Critical couplings of the well (1 + 5r)/(1 + r)⁸, from Birman–Schwinger traces

In the continuum in three dimensions, H = −∇² − g v(r) (ħ = 1, mass ½), with v(r) = (1 + 5r)/(1 + r)⁸. Bound states with ℓ = 0 appear at couplings g₁ < g₂ < …. Bound the first two from the sums Tₙ = Σⱼ gⱼ⁻ⁿ, then repeat for v multiplied by 1/(1 + r)² and for v multiplied by r/(1 + r).

Bounds are rounded outwards (lower ones down, upper ones up). Percentages come from the printed numbers.

At zero energy the reduced radial function obeys f″ = −g v f. Starting from f(∞) = 1, it is regular when the Jost function D(g), its value at r = 0, vanishes. With y = 1 + r and f = Σ(−g)ⁿfₙ, f₀ = 1, the step from v fₙ to fₙ₊₁ turns y^(−p) into y^(2−p)/((p − 1)(p − 2)). With D = Σ(−g)ⁿdₙ:

v f₀ = 5/y⁷ − 4/y⁸
f₁ = 1/(6y⁵) − 2/(21y⁶)
d₁ = 1/6 − 2/21 = 1/14 ≈ 0.07142857
v f₁ = 5/(6y¹²) − 8/(7y¹³) + 8/(21y¹⁴)
f₂ = 1/(132y¹⁰) − 2/(231y¹¹) + 2/(819y¹²)
d₂ = 1/132 − 2/231 + 2/819 = 7/5148 ≈ 0.001359751
v f₂ = 5/(132y¹⁷) − 17/(231y¹⁸) + 422/(9009y¹⁹) − 8/(819y²⁰)
f₃ = 1/(6336y¹⁵) − 1/(3696y¹⁶) + 211/(1378377y¹⁷) − 4/(140049y¹⁸)
d₃ = 1/6336 − 1/3696 + 211/1378377 − 4/140049 = 6583/558702144 ≈ 0.00001178266
d₄ ≈ 5.816716×10⁻⁸, d₅ ≈ 1.852464×10⁻¹⁰, d₆ ≈ 4.119403×10⁻¹³

Decimals are shown rounded, and later steps use unrounded values. D is the determinant Π(1 − g/gⱼ) of a positive kernel, so T₁ = d₁, T₂ = d₁T₁ − 2d₂, and so on by Newton's identities:

T₂ = 1/196 − 7/2574 = 601/252252 ≈ 0.002382538
T₃ = 601/3531528 − 1/10296 + 6583/186234048 = 989239/9125468352 ≈ 0.0001084042
T₄ ≈ 7.743156×10⁻⁶ − 3.239659×10⁻⁶ + 8.416189×10⁻⁷ − 2.326686×10⁻⁷ ≈ 5.112447×10⁻⁶
T₅ ≈ 2.426161×10⁻⁷, T₆ ≈ 1.152753×10⁻⁸

Positivity means Tₙ^(−1/n) < g₁ < Tₙ₋₁/Tₙ. By Bonferroni's inequalities, the first zero of D cut off at order n is a lower bound for odd n and an upper one for even n. A validated node count gives 21.0401924 < g₁ < 21.0401925, and brackets give each printed bound's relative error, from the middle of that interval.

n | Tₙ^(−1/n) | Tₙ₋₁/Tₙ | zero at order n
1 | 14.0 (33%) | none | 14.0 (33%)
2 | 20.48 (2.7%) | 30.0 (43%) | none
3 | 20.972 (0.32%) | 21.98 (4.5%) | 20.68 (1.7%)
4 | 21.030 (0.048%) | 21.21 (0.81%) | 21.067 (0.13%)
5 | 21.0385 (0.0080%) | 21.073 (0.16%) | 21.0389 (0.0061%)
6 | 21.03991 (0.0013%) | 21.0467 (0.031%) | 21.040236 (0.00021%)

Four traces also define a 2×2 Ritz problem, (T₁ − gT₂)(T₃ − gT₄) = (T₂ − gT₃)², or g² − 249.1021g + 4815.927 = 0. Its roots G₁ ≈ 21.1246 and G₂ ≈ 227.98 give g₁ ≤ 21.125, 2.0 times closer than T₃/T₄, and g₂ ≤ 228. Taking G₂⁻⁴ ≈ 3.70×10⁻¹⁰ out of T₄ raises that trace's bound from 21.03017 to g₁ ≥ 21.03055, which removes 3.8% of its error. Taking G₁⁻² ≈ 0.0022409 out of T₂ gives g₂ ≥ 84, which is 17% below the node count's g₂ ≈ 101.53.

For v multiplied by 1/(1 + r)²:
v f₀ = 5/y⁹ − 4/y¹⁰
f₁ = 5/(56y⁷) − 1/(18y⁸)
d₁ = 5/56 − 1/18 = 17/504 ≈ 0.03373016
v f₁ = 25/(56y¹⁶) − 40/(63y¹⁷) + 2/(9y¹⁸)
f₂ = 5/(2352y¹⁴) − 1/(378y¹⁵) + 1/(1224y¹⁶)
d₂ = 5/2352 − 1/378 + 1/1224 = 107/359856 ≈ 0.0002973412
v f₂ = 25/(2352y²³) − 115/(5292y²⁴) + 377/(25704y²⁵) − 1/(306y²⁶)
f₃ = 25/(1086624y²¹) − 5/(116424y²²) + 377/(14188608y²³) − 1/(183600y²⁴)
d₃ = 25/1086624 − 5/116424 + 377/14188608 − 1/183600 ≈ 1.184556×10⁻⁶
d₄ ≈ 2.678272×10⁻⁹
T₂ = 289/254016 − 107/179928 = 335/616896 ≈ 0.0005430413
T₃ = 335/18289152 − 107/10668672 + 226477/63730497600 ≈ 0.00001184117
T₄ ≈ 3.994046×10⁻⁷ − 1.614685×10⁻⁷ + 3.995526×10⁻⁸ − 1.071309×10⁻⁸ ≈ 2.671783×10⁻⁷
Then g² − 529.5326g + 21436.05 = 0, so 43.985 ≤ g₁ ≤ 44.17 and, from T₂, 181 ≤ g₂ ≤ 486.

For v multiplied by r/(1 + r):
v f₀ = 5/y⁷ − 9/y⁸ + 4/y⁹
f₁ = 1/(6y⁵) − 3/(14y⁶) + 1/(14y⁷)
d₁ = 1/6 − 3/14 + 1/14 = 1/42 ≈ 0.02380952
v f₁ = 5/(6y¹²) − 18/(7y¹³) + 62/(21y¹⁴) − 3/(2y¹⁵) + 2/(7y¹⁶)
f₂ = 1/(132y¹⁰) − 3/(154y¹¹) + 31/(1638y¹²) − 3/(364y¹³) + 1/(735y¹⁴)
d₂ = 1/132 − 3/154 + 31/1638 − 3/364 + 1/735 = 4/28665 ≈ 0.0001395430
v f₂ = 5/(132y¹⁷) − 51/(308y¹⁸) + 2705/(9009y¹⁹) − 1159/(4004y²⁰) + 3593/(22932y²¹) − 144/(3185y²²) + 4/(735y²³)
f₃ = 1/(6336y¹⁵) − 3/(4928y¹⁶) + 2705/(2756754y¹⁷) − 61/(72072y¹⁸) + 3593/(8714160y¹⁹) − 12/(111475y²⁰) + 2/(169785y²¹)
d₃ = 2113/5833040850 ≈ 3.622467×10⁻⁷
d₄ ≈ 5.283708×10⁻¹⁰
T₂ = 1/1764 − 8/28665 = 11/38220 ≈ 0.0002878074
T₃ = 11/1605240 − 2/601965 + 2113/1944346950 = 11969/2592462600 ≈ 4.616846×10⁻⁶
T₄ ≈ 1.099249×10⁻⁷ − 4.016151×10⁻⁸ + 8.624922×10⁻⁹ − 2.113483×10⁻⁹ ≈ 7.627483×10⁻⁸
Then g² − 764.7631g + 42517.12 = 0, so 60.174 ≤ g₁ ≤ 60.36 and, from T₂, 273 ≤ g₂ ≤ 705.

In these two cases node counts give g₁ ≈ 44.003 and 60.191, and g₂ ≈ 218.39 and 325.82, so g₂/g₁ goes from 4.83 to 4.96 and 5.41. Bargmann's 1/T₁ now falls short of g₁ by 33% and 30%, and T₂^(−1/2) by 2.5% and 2.1%.